Slowest relaxation of a stirred mixture of 3 species

N particles react by
A + B ⇌ 2B, k = 3 forward, 1 back
A + C ⇌ 2B, k = 9 forward, 1 back
2B ⇌ 2C, k = 1 forward, 9 back
at rates k·nn′/N, or k·n(n − 1)/N for like reactants. Bound the master equation's least nonzero decay rate Δ, over all compositions, as N → ∞.

All bounds are rounded outwards (lower ones down, upper ones up). The percentage width comes from the printed bounds.

Write dp/dt = −Hp/N. Detailed balance holds at A:B:C = 1:3:1, so H is similar to a sum of positive terms hᵢⱼ, one for each pair of particles. Two particles: H = [[3,0,−2,0], [0,9,−2,0], [−3,−9,6,−18], [0,0,−2,18]] on AB,AC,BB,CC; and H = 0 on any other pair. So a pair term has norm at most 20.787.

Upper bounds. The fractions obey a′ = −3ab − 9ac + 2b², b′ = 3ab + 18ac − 5b² + 18c², c′ = −9ac + 3b² − 18c². Near an equilibrium, linear observables are eigenfunctions up to an error of order 1/√N, so each nonzero eigenvalue x of the linearized dynamics is at least Δ. Among the species present, its matrix is minus the Jacobian. For absent species it is instead minus the rate matrix of one such particle in that background, which counts as lost when a reaction leaves two of them. For example, by composition A:B:C,
1:0:0 has [[0,0,0], [0,3,0], [0,0,9]], x(x − 3)(x − 9) = 0, so Δ ≤ 3.
1:3:1 has [[18,−9,9], [−27,27,−54], [9,−18,45]]/5, x(5x² − 90x + 243) = 0, so Δ ≤ (45 − 9√10)/5 ≤ 3.308.

Lower bounds. H² sums products of pair terms that coincide (≥ 0), share one particle (T) or are disjoint (R ≥ 0). If T + tR ≥ κH for n particles and some fixed t, averaging over the n-subsets of N particles gives T + tR(n − 3)/(N − 3) ≥ κH(N − 2)/(n − 2). For large N the left side is at most H², so Δ ≥ κ/(n − 2). For n = 3, κ is the least generalized eigenvalue away from the zero mode. On the class of connected states on which H acts:
AAB,AAC,ABB,ABC,ACC,BBB,BBC,BCC,CCC: H = [[6,0,−2,0,0,0,0,0,0], [0,18,−2,0,0,0,0,0,0], [−6,−18,12,0,−18,−6,0,0,0], [0,0,0,12,0,−6,−2,0,0], [0,0,−2,0,36,0,−2,0,0], [0,0,−6,−9,0,18,0,−18,0], [0,0,0,−3,−18,0,6,0,−54], [0,0,0,0,0,−6,0,18,0], [0,0,0,0,0,0,−2,0,54]], T = [[18,0,−18,0,0,12,0,0,0], [0,162,−30,0,0,12,0,0,0], [−54,−270,138,36,−432,−126,36,72,0], [0,0,24,90,0,−90,−18,72,0], [0,0,−48,0,810,12,−54,0,0], [36,108,−126,−135,108,234,18,−216,0], [0,0,36,−27,−486,18,90,0,−1944], [0,0,24,36,0,−72,0,72,0], [0,0,0,0,0,0,−72,0,1944]], (κ − 36)(11κ⁷ − 504κ⁶ + 6429κ⁵ + 432κ⁴ − 446355κ³ + 2181492κ² − 1887381κ − 2283228) = 0, κ = −8.125
That proves nothing.

Lower bounds on Δ as n grows. Knabe's version uses only the n-particle gap ε and the pair term's norm, and the other columns are κ/(n − 2):
n | largest matrix | gap ε of H ≥ | Knabe (ε − 20.787)/(n − 2) | t = 0 | t = 1 | t = 100 | seconds
3 | 9 | 3.097 | none | fails (≈ −8.1) | fails (≈ −8.1) | fails (≈ −8.1) | 0.01
4 | 14 | 6.123 | none | fails (≈ −3.5) | fails (≈ −1.7) | 1.38 | 0.01
5 | 20 | 8.436 | none | fails (≈ −1.3) | 0.333 | 2.69 | 0.02
7 | 35 | 13.78 | none | 0.131 | 1.35 | 2.967 | 0.02
10 | 65 | 23.58 | 0.349 | 0.557 | 2.04 | 2.9937 | 0.03
15 | 135 | 39.53 | 1.44 | 0.795 | 2.55 | 2.9965 | 0.1
25 | 350 | 69.77 | 2.12 | 0.956 | 2.81 | 2.9981 | 0.7

So 2.9981 ≤ Δ ≤ 3, a width of 0.063% of the upper bound. A worst state (uncertified) at n = 25, t = 100 has mean composition 96:4:≈0%, against 100:0:0% for the best equilibrium above.